Magnetization steps of spins 3/2 on a closed ladder of 4 rungs with crossed diagonals

All 8 sites have spin s = 3/2. H = Σ J Sᵢ·Sⱼ over 20 bonds:
J = 2 on 1–5, 1–6, 1–8, 2–5, 2–6, 2–7, 3–6, 3–7, 3–8, 4–5, 4–7, 4–8
J = 1 on 1–2, 1–4, 2–3, 3–4, 5–6, 5–8, 6–7, 7–8
Bound the lowest energy E(S) of each total spin. With M the total Sᶻ, which M are provably the ground state's in H − hM?

Bounds on E(S) are rounded outwards (lower ones down, upper ones up). Gaps, steps and percentages come from the printed numbers.

The polarized state has E(12) = 8×2.25 + 12×4.5 = 72. A magnon Σ uᵢS⁻ᵢ lowers this by ε if εuᵢ = Σⱼ J sⱼ(uᵢ − uⱼ). Here Σⱼ J sⱼ is 12 on every site, which leads to ε(ε − 9)²(ε − 12)(ε − 15)²(ε − 18)² = 0. The largest ε is 18 (2-fold). With each spin split into 2s spins 1/2, magnons are bosons whose hard cores and SᶻSᶻ repulsion (J > 0) only raise the energy, so E(12 − k) ≥ 72 − 18k, and ε is the saturation field. A mode with this ε has u = 1 on {1,3} and −1 on {6,8}, and 0 elsewhere.

For S = 10, split H − 15M into solvable pieces, whose minima add up to a lower bound. S(A) sums the spins on the sites A, and a ⊗ b → c gives the sizes of two spins and of their sum. M′ is a piece's own M:
  0.5 S(1,2,5,6)² − 5M′ is least at spin 4: 0.5×20 − 5×4 = −10; likewise S(1,4,5,8)², S(2,3,6,7)² and S(3,4,7,8)²
  S(1,3)·S(6,8) − 5M′ is least at 3 ⊗ 3 → 4: −2 − 5×4 = −22; likewise S(2,4)·S(5,7)
Bonds in several pieces get their full J: 2×1 = 2 on 1–5, 1–6 (and bonds equivalent by symmetry). The pieces' fields total 3×5 = 15 on every site. Subtract the squares' s(s+1) terms, 30. The sum is −4×10 − 2×22 − 30 = −114, so at M = S, E(S) ≥ −114 + 15S.

A moment bound minimizes ⟨H⟩ requiring only ⟨O†O⟩ ≥ 0 for spin polynomials O of a given degree (at degree 3, scalars and vectors on connected sites), and that S² acts as S(S+1) in the moments used. From degree 2 it also uses two facts about a sector's lowest state: ⟨[H, Sᵢ·Sⱼ×Sₖ]⟩ = 0, and ⟨[O, [H, O]]⟩ ≥ 0 for O = Σ c Sᵢ·Sⱼ. At S = 10 the sizes are 5 (<0.1 s), 49 (<0.1 s) and 329 (0.7 s) moments. Certified bounds on E(S), with the pieces retuned for each S:
S | multiplets | magnons ≥ | pieces ≥ | degree 1 ≥ | degree 2 ≥ | degree 3 ≥ | trial ≤
11 | 7 | 54.00 | 54.00 | 38.99 | 53.55 | 53.99 | 54.00
10 | 28 | 36.00 | 36.00 | 22.49 | 36.61 | 36.94 | 36.95
9 | 84 | 18.00 | 21.00 | 7.49 | 21.18 | 21.60 | 21.79
8 | 202 | 0.00 | 6.00 | −6.01 | 7.26 | 7.73 | 7.77
7 | 406 | −18.00 | −6.00 | −18.01 | −5.15 | −4.65 | −4.49
6 | 700 | −36.00 | −18.00 | −28.51 | −16.03 | −15.53 | −15.46
5 | 1044 | −54.00 | −27.00 | −37.51 | −25.37 | −24.90 | −24.77
4 | 1351 | −72.00 | −36.00 | −45.01 | −33.18 | −32.74 | −32.67
3 | 1505 | −90.00 | −42.00 | −51.01 | −39.44 | −39.04 | −38.93
2 | 1400 | −108.00 | −48.00 | −55.51 | −44.16 | −43.80 | −43.73
1 | 1000 | −126.00 | −51.00 | −58.51 | −47.31 | −47.00 | −46.90
0 | 364 | −144.00 | −54.00 | −60.01 | −48.88 | −48.65 | −48.63

Relative to the spectrum's width, about 72 + 48.63 = 120.63, the worst gaps to the trial energies are 79% for magnons (at S = 0), 4.5% for pieces (at S = 0), 12% for degree 1 (at S = 11), 0.55% for degree 2 (at S = 7) and 0.16% for degree 3 (at S = 9).

M = S is lowest wherever its trial energy − hS is below the lower bound − hS′ of every other spin S′. That proves these steps below saturation:
  M = 0 between h = 0 and −47 + 48.63 = 1.63
  M = 1 between h = −46.9 + 48.65 = 1.75 and −43.8 + 46.9 = 3.1
  M = 2 between h = −43.73 + 47 = 3.27 and −39.04 + 43.73 = 4.69
  M = 3 between h = −38.93 + 43.8 = 4.87 and −32.74 + 38.93 = 6.19
  M = 4 between h = −32.67 + 39.04 = 6.37 and −24.9 + 32.67 = 7.77
  M = 5 between h = −24.77 + 32.74 = 7.97 and −15.53 + 24.77 = 9.24
  M = 6 between h = −15.46 + 24.9 = 9.44 and −4.65 + 15.46 = 10.81
  M = 7 between h = −4.49 + 15.53 = 11.04 and 7.73 + 4.49 = 12.22
  M = 8 between h = 7.77 + 4.65 = 12.42 and 21.6 − 7.77 = 13.83
  M = 9 between h = 21.79 − 7.73 = 14.06 and 36.94 − 21.79 = 15.15
  M = 10 between h = 36.95 − 21.6 = 15.35 and 54 − 36.95 = 17.05
  M = 11 between h = 54 − 36.94 = 17.06 and 72 − 54 = 18
The widest of these, at 5/6 of the full M, spans 9.4% of the saturation field.